15 spin-polarized electrons on Haldane's sphere at 2l = 21 with Coulomb repulsion in the n = 2 level

N = 15 spin-polarized electrons share the 22 orbitals of one Landau level on a sphere, a finite shell with l = 21/2. That is one flux quantum below the value 2l = (5/3) N − 3 of the Read–Rezayi ν = 3/5 state. With n_m the number of pairs of angular momentum 2l − m (m odd), and Haldane's pseudopotentials V_m as coefficients,
H = 0.4402 n₁ + 0.4031 n₃ + 0.3443 n₅ + 0.2782 n₇ + 0.2461 n₉ + 0.2265 n₁₁ + 0.2136 n₁₃ + 0.2048 n₁₅ + 0.1991 n₁₇ + 0.1957 n₁₉ + 0.1943 n₂₁.
These are the rounded values for 1/r (in units of e²/εℓ) in the n = 2 Landau level, with r the chord in magnetic lengths ℓ and radius √(17/2). There is no neutralizing background. Bound the ground-state energy E.

Bounds are rounded outwards (lower ones down, upper ones up), and the certificate's constant down. Gaps come from the printed numbers.

The 11 numbers n_m ≥ 0 sum to 105. Spread evenly over the pair states they give 32.982, the mean energy of all 170,544 states. The occupations 1111000001111111111100 of the L_z orbitals give E ≤ 32.540. An unrestricted determinant (0.1 s) gives E ≤ 32.506. The best vector in 4,672 occupation states (0.7 s) gives E ≤ 32.439. Gaps to the best upper bound are given as shares of the 0.543 gained below that mean.

Minimizing ⟨H⟩ over mean n_m, under conditions that every state obeys, bounds E from below. The rank-k density multipole has the square G_k = 15 + 2 Σ R_k(m) n_m ≥ 0, where the 6j symbol in R_k(m) = 22(−1)^m{21/2 21/2 21−m; 21/2 21/2 k} makes it a polynomial in x = (21 − m)(22 − m)/241.5 − 1: R₁ = x, R₂ = (483 x² + 2 x − 161)/320. The seven holes form h_m = n_m − (4/11) w_m ≥ 0 pairs in a channel of w_m states, so n₁ ≥ 164/11, n₃ ≥ 148/11, n₅ ≥ 12 and so on.
With G₁ alone, the minimum 30.365 has n₁ = 7.125 and n₇ = 97.875, where R₁ ≈ 0.739, −0.130 and G₁ = 0. Dually, with rounded multipliers, every V_m ≥ 0.3025 + 0.1863 R₁, and Σ R_k n_m ≥ −7.5, so E ≥ 105·0.3025 − 7.5·0.1863 ≥ 30.365.
With G₁ and G₂ alone, the minimum 31.415 has n₁ ≈ 30.02, n₉ ≈ 70.10 and n₂₁ ≈ 4.87, where R₂ ≈ 0.326, −0.316, 1.000 and G₁ = G₂ = 0. Dually, again with rounded multipliers, every V_m ≥ 0.3129 + 0.1558 R₁ + 0.0371 R₂, so E ≥ 105·0.3129 − 7.5·0.1929 ≥ 31.407.
With G₁, …, G₅ alone, the minimum 31.784 has n₁ ≈ 25.56, n₅ ≈ 6.59, n₇ ≈ 41.82 and n₁₃ ≈ 31.02, where R₅ ≈ −0.468, 0.260, −0.205, 0.365 and G₁ = G₂ = G₅ = 0.
With G₁, …, G₆ alone, the minimum 32.129 has n₁ ≈ 18.50, n₃ ≈ 16.55, n₇ ≈ 35.69, n₁₁ ≈ 9.58, n₁₃ ≈ 21.75 and n₂₁ ≈ 2.93, where R₆ ≈ −0.432, 0.356, −0.253, 0.308, −0.103, 1.000 and G₁ = G₂ = G₄ = G₅ = G₆ = 0.
Each row gives the bound, and the multipole that its minimum violates most, both from unrounded n_m.
conditions | E ≥ | gap | worst multipole | time
G_k, k ≤ 1 | 30.365 | 382% | G₂ = −74 | <1 ms
G_k, k ≤ 2 | 31.415 | 189% | G₅ = −70 | <1 ms
G_k, k ≤ 3 | 31.415 | 189% | G₅ = −70 | <1 ms
G_k, k ≤ 4 | 31.415 | 189% | G₅ = −70 | <1 ms
G_k, k ≤ 5 | 31.784 | 121% | G₆ = −37 | <1 ms
G_k, k ≤ 6 | 32.129 | 57% | G₉ = −23 | <1 ms
G_k, k ≤ 8 | 32.129 | 57% | G₉ = −23 | <1 ms
G_k, k ≤ 10 | 32.190 | 46% | G₁₉ = −4.7 | 2 ms
G_k, k ≤ 12 | 32.190 | 46% | G₁₉ = −4.7 | 2 ms
G_k, k ≤ 16 | 32.197 | 45% | G₁₉ = −3.2 | 3 ms
G_k, k ≤ 20 | 32.209 | 42% | all ≥ 0 | 4 ms
all G_k, holes | 32.314 | 23% | all ≥ 0 | 5 ms
Onsager's choice, subtracting the potential's own multipole expansion, gives 31.463 (gap 180%).

A rounded certificate for the full linear program subtracts
0.08034 G₁ + 0.01531 G₂ + 0.00468 G₅ + 0.00017 G₁₅ + 0.02572 h₃ + 0.02043 h₅ + 0.00214 h₁₅ + 0.00803 h₁₇ + 0.01411 h₁₉ + 0.01823 h₂₁
from H, leaving the constant −0.847610 and pair energies ≥ 0.315820. So E ≥ 105·0.315820 − 0.847610 ≥ 32.313. The best trial state's excess of 0.126 over that sits, by unrounded values, in h₅ (39%), G₂ (24%), h₃ (18%) and G₅ (13%), with the other 6% in smaller terms. The unrounded certificate, which isn't printed, proves the stronger 32.314.

For cubic O, O†O + OO† has no three-body part, so it constrains the n_m too. Its positivity for O = a†a†a† (T1: 27 blocks up to 4×4, 40 ms) leaves the bound as it is. Adding O = a†a†a (T2: 31 blocks up to 11×11, 0.1 s) gives 32.374 (gap 12%). In all, 32.374 ≤ E ≤ 32.439, with the lower bound from the run with T2, whose own certificate isn't printed.

The mean n_m for m ≤ 19 at each optimum, and the structure factor from all the unrounded n_m (uncertified):
m | x | spread evenly | linear program | + T1, T2 | best trial
1 | 0.74 | 18.64 | 18.21 | 18.09 | 17.92
3 | 0.42 | 16.82 | 13.45 | 13.72 | 14.32
5 | 0.13 | 15.00 | 12.00 | 13.33 | 14.36
7 | −0.13 | 13.18 | 18.59 | 16.92 | 14.31
9 | −0.35 | 11.36 | 14.27 | 12.31 | 13.28
11 | −0.54 | 9.55 | 8.12 | 11.33 | 11.22
13 | −0.70 | 7.73 | 10.16 | 8.35 | 8.15
15 | −0.83 | 5.91 | 4.73 | 5.48 | 5.81
17 | −0.92 | 4.09 | 3.27 | 3.27 | 3.43
19 | −0.98 | 2.27 | 1.82 | 1.82 | 1.84
G_k/15 for k = 1, …, 12, linear program: 0, 0, 1.05, 0.41, 0, 0.11, 0.55, 0.60, 0.09, 0.36, 0.68, 0.44.
+ T1, T2: 0.00, 0.06, 0.97, 0.33, 0.14, 0.22, 0.37, 0.52, 0.34, 0.31, 0.51, 0.60.
Best trial: 0.002, 0.13, 0.86, 0.27, 0.24, 0.32, 0.34, 0.38, 0.42, 0.44, 0.41, 0.43.

Adding ⟨H⟩ ≤ 32.439 and extremizing each quantity proves that every ground state has 16.65 ≤ ⟨n₁⟩ ≤ 19.28, 13.45 ≤ ⟨n₃⟩ ≤ 16.82, 8.84 ≤ ⟨G₃⟩ ≤ 14.92 and G₁ ≤ 0.795. As L(L + 1) = 120.75 G₁, its angular momentum is L ≤ 17/2, out of a possible 105/2.